Exactly solvable pieces for the spin-1 Heisenberg model on the J₁–J₂ pyrochlore lattice, J = (1, 1/3)

Spins 1 sit on the infinite J₁–J₂ pyrochlore lattice. Its 3D cell has four sites (A1 to A4), and A2(0,0,1) is A2 shifted by (0,0,1) cells. Each cell's 36 bonds form two symmetry classes:
class 1, J₁ = 1: A1–A2, A1–A2(0,0,1), A1–A3, A1–A3(1,0,0), A1–A4, A1–A4(0,1,0), A2–A3(1,0,0), A2–A3(0,0,−1), A2–A4(0,1,0), A2–A4(0,0,−1), A3–A4, A3–A4(−1,1,0) (first neighbours, making a connected net)
class 2, J₂ = 1/3: A1–A2(−1,0,0), A1–A2(0,−1,0), A1–A2(1,0,1), A1–A2(0,1,1), A1–A3(0,1,0), A1–A3(0,0,−1), A1–A3(1,−1,0), A1–A3(1,0,1), A1–A4(1,0,0), A1–A4(0,0,−1), A1–A4(−1,1,0), A1–A4(0,1,1), A2–A3, A2–A3(0,1,0), A2–A3(1,0,−1), A2–A3(1,−1,−1), A2–A4, A2–A4(1,0,0), A2–A4(0,1,−1), A2–A4(−1,1,−1), A3–A4(−1,0,0), A3–A4(0,1,0), A3–A4(−1,0,−1), A3–A4(0,1,1) (second neighbours, making a connected net)
H = Σ J Sᵢ·Sⱼ counts each bond once, with ħ = 1. Bound the ground-state energy per site, e.

Decimal bounds are rounded outwards (lower ones down, upper ones up). Gaps and percentages come from the printed numbers.

Let cₖ be the mean of ⟨S·S⟩ over class k. The classes have 3 and 6 bonds per site, so e = 3c₁ + 2c₂. An operator inequality on a small piece, averaged over its symmetry copies, constrains c₁ and c₂ in any state. Minimizing e under such constraints gives a lower bound. A piece's sites are numbered as listed, and a sum of spins shares its letter with its quantum number.

Single bonds allow −2 ≤ c₁, c₂ ≤ 1, so e ≥ −10, with the optimum c = (−2, −2).

Stars.
(a) On the six-arm star {A1, A2, A3, A4, A2(0,0,1), A3(1,0,0), A4(0,1,0)}, K = S₂+…+S₇ and T = S₁+K give S₁·K = (1/2)T(T+1) − (1/2)K(K+1) − 1, with minimum −7 at (K, T) = (6, 5) (next −6 at (5, 4), then −5 at (4, 3)). Its six bonds of class 1 give 6c₁ ≥ −7, which the last optimum's −12 violates.
(b) On the 18-arm star {A1, A2, A3, A4, A2(−1,0,0), A2(0,−1,0), A2(0,0,1), A3(1,0,0), A3(0,1,0), A3(0,0,−1), A4(1,0,0), A4(0,1,0), A4(0,0,−1), A2(1,0,1), A2(0,1,1), A3(1,−1,0), A3(1,0,1), A4(−1,1,0), A4(0,1,1)}, K = S₂+…+S₁₉ and T = S₁+K give S₁·K = (1/2)T(T+1) − (1/2)K(K+1) − 1, with minimum −19 at (K, T) = (18, 17) (next −18 at (17, 16), then −17 at (16, 15)). Its six class-1 and twelve class-2 bonds give 6c₁ + 12c₂ ≥ −19, which the last optimum's −36 violates.
By (a) and (b), e = (1/3)(6c₁) + (1/6)(6c₁ + 12c₂) ≥ −7/3 − 19/6 = −11/2, now at c = (−7/6, −1).

Simplices.
(c) On the triangle {A1, A2(−1,0,0), A3(0,0,−1)}, T = S₁+S₂+S₃ gives S₁·S₂ + S₁·S₃ + S₂·S₃ = (1/2)T(T+1) − 3, with minimum −3 at T = 0 (next −2 at 1, then 0 at 2). Its three bonds of class 2 give 3c₂ ≥ −3, which the last optimum's −3 just meets.
(d) On the tetrahedron {A1, A2, A3, A4}, T = S₁+S₂+S₃+S₄ gives S₁·S₂ + S₁·S₃ + S₁·S₄ + S₂·S₃ + S₂·S₄ + S₃·S₄ = (1/2)T(T+1) − 4, with minimum −4 at T = 0 (next −3 at 1, then −1 at 2). Its bonds 1–2, 1–3, 1–4, 3–4 (class 1) and 2–3, 2–4 (class 2) give 4c₁ + 2c₂ ≥ −4, which the last optimum's −20/3 violates.
By (c) and (d), e = (1/6)(3c₂) + (3/4)(4c₁ + 2c₂) ≥ −1/2 − 3 = −7/2, now at c = (−1/2, −1).

Complete multipartite pieces gain nothing, as c = (−1/2, −1) still satisfies all 14 inequalities kept for these pieces, which aren't listed here.

Pieces with weighted inner bonds.
(e) On the 6-site piece {A4, A4(1,0,0), A4(0,0,−1), A1, A2, A3(1,0,0)}, K = S₁+S₂+S₃, L = S₄+S₅+S₆ and T = K+L give K·L + 2(S₄·S₅ + S₄·S₆ + S₅·S₆) = (1/2)T(T+1) + (1/2)L(L+1) − (1/2)K(K+1) − 6, with minimum −8 at (K, L, T) = (3, 1, 2) and (3, 2, 1) (next −7 at (2, 1, 1)). Its six class-1 and six class-2 bonds, counted with their weights, give 9c₁ + 6c₂ ≥ −8, which the last optimum's −21/2 violates.
By (e), e = (1/3)(9c₁ + 6c₂) ≥ −8/3, now at c = (−4/9, −2/3).

Trial states give upper bounds.
Put A3 and A4 down and A1 and A2 up in every cell. Then 8 of 12 and 16 of 24 bonds are antiparallel, so c = (−1/3, −1/3) and e ≤ −5/3 < −1.6666.
On each antiparallel bond of class 1, with i up and j down, now apply exp(−2iθ SˣᵢSʸⱼ), and write s = sin θ, u = cos θ. These gates commute, and a partner of spin S shortens a site's mean spin by u^(2S). Summing 2S over a site's partners gives m = 8. With g = uᵐ⁻¹, a gated bond's ⟨S·S⟩ is multiplied by gᵢgⱼ + s(gᵢ + gⱼ), and any other's by u^(2S) for each partner that its ends don't share:
  c₁ = (1/3)u⁸ − (2/3)u¹⁴ − (4/3)su⁷
  c₂ = (1/3)u¹² − (2/3)u¹⁶
At s = 0.11, c ≈ (−0.435267, −0.294947) and e ≤ −1.8956.

Each row keeps the pieces above it, except in the last column. Gaps run from the exact fractions above to the −1.8956 of the gated state, relative to its magnitude.
pieces added | inequalities kept for these pieces (the strongest for each left side) | e ≥ | gap | e ≥ from these and single bonds
single bonds | 4 | −10.0000 | 428% | −10.0000
stars | 4 | −5.5000 | 190% | −5.5000
simplices | 4 | −3.5000 | 85% | −3.5000
complete multipartite pieces | 14 | −3.5000 | 85% | −5.7500
pieces with weighted inner bonds | 323 | −2.6667 | 41% | −2.6667
The last column also rests on:
  8c₁ + 4c₂ ≥ −14, from equal weights on the complete bipartite graph of 2 + 6 sites {A1, A2, A3, A4, A3(1,0,0), A3(0,0,−1), A4(0,1,0), A4(0,0,−1)}
  8c₁ + 8c₂ ≥ −18, from equal weights on the complete bipartite graph of 2 + 8 sites {A1, A2, A3, A4, A3(1,0,0), A3(0,1,0), A3(0,0,−1), A4(1,0,0), A4(0,1,0), A4(0,0,−1)}
  for complete multipartite pieces, e = (1/4)(8c₁ + 4c₂) + (1/8)(8c₁ + 8c₂) ≥ −7/2 − 9/4 = −23/4
Of the inequalities kept in all rows together, 338 aren't printed above, as no bound in the table needs them.

So −2.6667 ≤ e ≤ −1.8956. With e ≤ −1.8956, single bonds and the lettered inequalities force −1.167 ≤ c₁ ≤ 0.035; −1.000 ≤ c₂ ≤ 0.803.

Varying J₂ alone also uses:
  2c₁ + 6c₂ ≥ −6, from weights 2 (1–2) and 1 (1–3, 1–4, 1–5, 2–3, 2–4, 2–5) on the 5-site piece {A1, A2(−1,0,0), A4, A3(0,0,−1), A4(−1,1,0)}
  20c₁ + 25c₂ ≥ −27, from weights 9 (1–2), 4 (1–3, 1–4, 1–5, 1–6, 2–3, 2–4, 2–5, 2–6) and 2 (4–5, 4–6) on the 6-site piece {A1, A2(−1,0,0), A3(0,0,−1), A3, A4, A4(−1,1,0)}
  28c₁ + 39c₂ ≥ −41, from weights 15 (1–2), 6 (1–3, 1–4, 1–5, 1–6, 2–3, 2–4, 2–5, 2–6) and 2 (4–5, 4–6) on the 6-site piece {A1, A2(−1,0,0), A3(0,0,−1), A3, A4, A4(−1,1,0)}
  18c₁ ≥ −10, from weights 2 (1–2, 1–3, 1–4, 1–5, 1–6, 1–7) and 1 (2–3, 2–4, 3–4, 5–6, 5–7, 6–7) on the 7-site piece {A1, A2, A3(1,0,0), A4(0,1,0), A3, A4, A2(0,0,1)}
  18c₁ + 6c₂ ≥ −12, from weights 2 (1–2, 1–3, 1–4, 1–5, 1–6, 1–7) and 1 (2–4, 2–5, 2–6, 2–7, 3–4, 3–5, 3–6, 3–7, 4–6, 4–7, 5–6, 5–7) on the 7-site piece {A1, A2, A2(0,0,1), A3, A3(1,0,0), A4, A4(0,1,0)}
  24c₁ + 6c₂ ≥ −15, from weights 3 (1–2, 1–3, 1–4, 1–5, 1–6, 1–7) and 1 (2–4, 2–5, 2–6, 2–7, 3–4, 3–5, 3–6, 3–7, 4–6, 4–7, 5–6, 5–7) on the 7-site piece {A1, A2, A2(0,0,1), A3, A3(1,0,0), A4, A4(0,1,0)}
The bound is then a broken line:
J₂ | optimal c | e ≥
0 to 1/8 | (−5/9, −5/18) | −5/3 − (5/3)J₂
1/8 to 1/6 | (−1/2, −1/2) | −3/2 − 3J₂
1/6 to 1/3 | (−4/9, −2/3) | −4/3 − 4J₂
1/3 to 5/8 | (−38/105, −83/105) | −38/35 − (166/35)J₂
5/8 to 39/56 | (−7/20, −4/5) | −21/20 − (24/5)J₂
39/56 to 3/2 | (−2/15, −43/45) | −2/5 − (86/15)J₂
3/2 to 2 | (0, −1) | −6J₂